Bottom of the lowest band, from local energies, in a body-centred cubic lattice with space group Im3̄m

A particle in the infinite continuum has H = −∇² + V, where

V = C₁ − 2 C₂
C₁ = cos(x + y) + cos(x − y) + cyclic
C₂ = cos 2x cos y cos z + cyclic

Lengths are in units of a/2π and energies of (2πħ/a)²/2m, for a cube of side a. Reciprocal vectors G = (h, j, l) have integer entries with h + j + l even, and |G|² = h² + j² + l². Bound the least energy E₀, which is measured from V's mean. “+ cyclic” adds the two images, under x → y → z → x, of all the terms before it in its sum.

Bounds are rounded outwards (lower ones down, upper ones up). Percentages come from the printed numbers.

Term by term V ≥ −(1×6 + 2×3) = −12, and subdividing the cell proves V ≥ v = −4.01. To improve on E₀ ≥ −4.01, write H = (∇ + ∇S)†·(∇ + ∇S) + ε, with S real and periodic. Here ε = V + ∇²S − |∇S|² is the local energy of exp(−S). The first term is nonnegative and annihilates exp(−S), so min ε ≤ E₀ ≤ max ε (Barta).

Build S from C₁ and C₂. Each symmetrized wave C below has −∇²C = tC, so its coefficient in ∇Cᵢ·∇Cⱼ is that in CᵢCⱼ times (tᵢ + tⱼ − t)/2.

wave | t | size at most
C₁ | 2 | 6
C₂ | 6 | 3
C₃ = cos 2x + cos 2y + cos 2z | 4 | 3
C₄ = cos(2x + 2y) + cos(2x − 2y) + cyclic | 8 | 6
C₅ = cos 3x cos y + cos 3x cos z + cyclic | 10 | 6
C₆ = cos 2x cos 2y cos 2z | 12 | 1
C₇ = cos 3x cos 2y cos z + cos 3x cos y cos 2z + cyclic | 14 | 6
C₈ = cos 4x + cos 4y + cos 4z | 16 | 3
C₉ = cos(3x + 3y) + cos(3x − 3y) + cyclic | 18 | 6
C₁₀ = cos 4x cos 2y + cos 4x cos 2z + cyclic | 20 | 6
C₁₁ = cos 3x cos 3y cos 2z + cyclic | 22 | 3
C₁₂ = cos 4x cos 2y cos 2z + cyclic | 24 | 3

C₁² = 3 + 2 C₁ + 2 C₃ + 4 C₂ + (1/2) C₄, so |∇C₁|² = 6 + 2 C₁ − 4 C₂ − C₄
C₁C₂ = (1/2) C₁ + (1/2) C₃ + C₂ + (1/2) C₄ + (1/2) C₅ + (3/2) C₆ + (1/2) C₇, so ∇C₁·∇C₂ = (3/2) C₁ + C₃ + C₂ − (1/2) C₅ − 3 C₆ − (3/2) C₇
C₂² = 3/8 + (1/8) C₁ + (1/4) C₃ + (1/4) C₂ + (1/16) C₄ + (1/4) C₅ + (1/4) C₇ + (1/8) C₈ + (1/8) C₉ + (1/8) C₁₀ + (1/4) C₁₁ + (1/8) C₁₂, so |∇C₂|² = 9/4 + (5/8) C₁ + C₃ + (3/4) C₂ + (1/8) C₄ + (1/4) C₅ − (1/4) C₇ − (1/4) C₈ − (3/8) C₉ − (1/2) C₁₀ − (5/4) C₁₁ − (3/4) C₁₂

For S = s₁C₁ + s₂C₂, ε has mean −6 s₁² − 2.25 s₂², and its terms include C₁ times 1 − 2 s₁ − 2 s₁² − 3 s₁s₂ − 0.625 s₂² and C₂ times −2 − 6 s₂ + 4 s₁² − 2 s₁s₂ − 0.75 s₂².

The coefficients 0.5 and −1/3 would make ∇²S cancel V. Tuned for a term-by-term estimate, S = 0.42 C₁ − 0.16 C₂ gives
ε = −1.116 − 0.0072 C₁ − 0.2192 C₂ + 0.1088 C₃ + 0.1732 C₄ − 0.0736 C₅ − 0.4032 C₆ − 0.1952 C₇ + 0.0064 C₈ + 0.0096 C₉ + 0.0128 C₁₀ + 0.032 C₁₁ + 0.0192 C₁₂.
The waves add up to at most 4.390 in size, so E₀ ≥ −5.51, which is no better than v.

Tuned for the true minimum, S = 0.28 C₁ − 0.23 C₂ gives
ε = −0.589425 + 0.4433375 C₁ − 0.217275 C₂ + 0.0759 C₃ + 0.0717875 C₄ − 0.077625 C₅ − 0.3864 C₆ − 0.179975 C₇ + 0.013225 C₈ + 0.0198375 C₉ + 0.02645 C₁₀ + 0.066125 C₁₁ + 0.039675 C₁₂.
At (0, π, π/2), ε ≈ −1.50, and subdivision proves −1.57 ≤ ε ≤ 1.5 everywhere.

Since min ε is concave in S, it can be maximized numerically, and then proved by subdivision. The listed waves join S in order of their terms' sizes in the last ε above. The shortfall is measured from the upper end of −1.1195 ≤ E₀ ≤ −1.1194, which Ritz's method and a Schur complement give in 838 fully symmetric functions (the ground state is positive, so it has that symmetry).

waves in S | rounded coefficients of C₁, C₂ | E₀ ≥ | relative shortfall | time
C₁ and C₂ | 0.27, −0.23 | −1.565 | 40% | 1.4 s
+ C₅, C₇ | 0.26, −0.27 | −1.427 | 27% | 0.7 s
+ C₃, C₄, C₆ | 0.39, −0.19 | −1.228 | 9.7% | 0.6 s
+ C₈, C₉, C₁₀, C₁₁, C₁₂ | 0.38, −0.21 | −1.170 | 4.5% | 0.8 s

Add one wave to C₁ and C₂ and optimize again, for six of the ten others. C₄ with a rounded coefficient of 0.020 gives E₀ ≥ −1.360 (removing 46% of the shortfall), C₅ with −0.010 gives −1.518 (11%), C₇ with −0.011 gives −1.444 (27%) and C₁₁ with 0.0072 gives −1.455 (25%). C₃ and C₆ each remove little or nothing.

Second-order perturbation theory gives −1²×3/2 − 2²×(3/8)/6 ≈ −1.750, which is provably too low, by about 56% of |E₀|.